A sum of squares for two coupled anharmonic coordinates

(a) A particle in two dimensions has H = −∇² + V with V = x⁴/4 + x²y²/2 + y⁴/2 + x² (ħ²/2m = 1). E₀ is its lowest energy. Enclose E₀ between a sum of squares and a Gaussian.
(b) As in (a), with V = x⁴/4 + x²y²/2 + y⁴/2 + 2x².
(c) As in (a), with V = x⁴/4 + x²y²/2 + y⁴/2 + 9x².

Bounds are rounded outwards (lower ones down, upper ones up). Gaps and percentages come from the rounded numbers as printed.

(a) For any real vector field W, H = ΣAᵢ†Aᵢ + U with Aᵢ = ∂ᵢ + Wᵢ and U = V + div W − |W|². So E₀ ≥ min U.

W = (x, y) has div W = 2 and |W|² = x² + y², so
  U = x⁴/4 + x²y²/2 + y⁴/2 − y² + 2
    = x⁴/4 + (1/2)(y² − 1)² + x²y²/2 + 3/2
and E₀ ≥ 3/2 = 1.5.

W = (6x/5, 4y/5) has div W = 2 and |W|² = 36x²/25 + 16y²/25, so
  U = x⁴/4 + x²y²/2 + y⁴/2 − 11x²/25 − 16y²/25 + 2
    = (1/4)(x² + y² − 22/25)² + (1/4)(y² − 2/5)² + 1104/625
and E₀ ≥ 1104/625 > 1.76.

Upper bound. Let ψ² be Gaussian with variances (α, β) and mean 0, so that its kinetic energy is 1/(4α) + 1/(4β). Here ⟨V⟩ = 3α²/4 + αβ/2 + 3β²/2 + α. With α = 2/5 and β = 2/5, E₀ ≤ (5/8 + 5/8) + (3/25 + 2/25 + 6/25 + 2/5) = 209/100 = 2.09.

So 1.76 ≤ E₀ ≤ 2.09, a gap of 16% of the zero-point energy. Numerically (uncertified) E₀ ≈ 2.068. On the same scale the lower bounds 1.50 and 1.76 miss it by 27% and 15%, and the upper by 1.1%.

(b) W = (x, y) has div W = 2 and |W|² = x² + y², so
  U = x⁴/4 + x²y²/2 + y⁴/2 + x² − y² + 2
    = (1/4)(x² − y² + 1)² + (1/4)(y² − 1)² + x²y² + x²/2 + 3/2
and E₀ ≥ 3/2 = 1.5.

W = (8x/5, 9y/10) has div W = 5/2 and |W|² = 64x²/25 + 81y²/100, so
  U = x⁴/4 + x²y²/2 + y⁴/2 − 14x²/25 − 81y²/100 + 5/2
    = (1/4)(x² + 9y²/10 − 28/25)² + (119/400)(y² − 18/35)² + x²y²/20 + 7377/3500
and E₀ ≥ 7377/3500 > 2.107.

Upper bound. Here ⟨V⟩ = 3α²/4 + αβ/2 + 3β²/2 + 2α. With α = 3/10 and β = 2/5, E₀ ≤ (5/6 + 5/8) + (27/400 + 3/50 + 6/25 + 3/5) = 2911/1200 < 2.426.

So 2.107 ≤ E₀ ≤ 2.426, a gap of 13% of the zero-point energy. Numerically (uncertified) E₀ ≈ 2.4070. On the same scale the lower bounds 1.500 and 2.107 miss it by 38% and 12%, and the upper by 0.79%.

(c) W = (x, y) has div W = 2 and |W|² = x² + y², so
  U = x⁴/4 + x²y²/2 + y⁴/2 + 8x² − y² + 2
    = (1/4)(x² − y² + 1)² + (1/4)(y² − 1)² + x²y² + 15x²/2 + 3/2
and E₀ ≥ 3/2 = 1.5.

W = (37x/12, 11y/12) has div W = 4 and |W|² = 1369x²/144 + 121y²/144, so
  U = x⁴/4 + x²y²/2 + y⁴/2 − 73x²/144 − 121y²/144 + 4
    = (1/4)(x² + 9y²/10 − 73/72)² + (119/400)(y² − 395/612)² + x²y²/20 + 17719/4896
and E₀ ≥ 17719/4896 > 3.61.

Upper bound. Here ⟨V⟩ = 3α²/4 + αβ/2 + 3β²/2 + 9α. With α = 1/6 and β = 1/2, E₀ ≤ (3/2 + 1/2) + (1/48 + 1/24 + 3/8 + 3/2) = 63/16 < 3.94.

So 3.61 ≤ E₀ ≤ 3.94, a gap of 8.5% of the zero-point energy. Numerically (uncertified) E₀ ≈ 3.899. On the same scale the lower bounds 1.50 and 3.61 miss it by 62% and 7.4%, and the upper by 1.1%.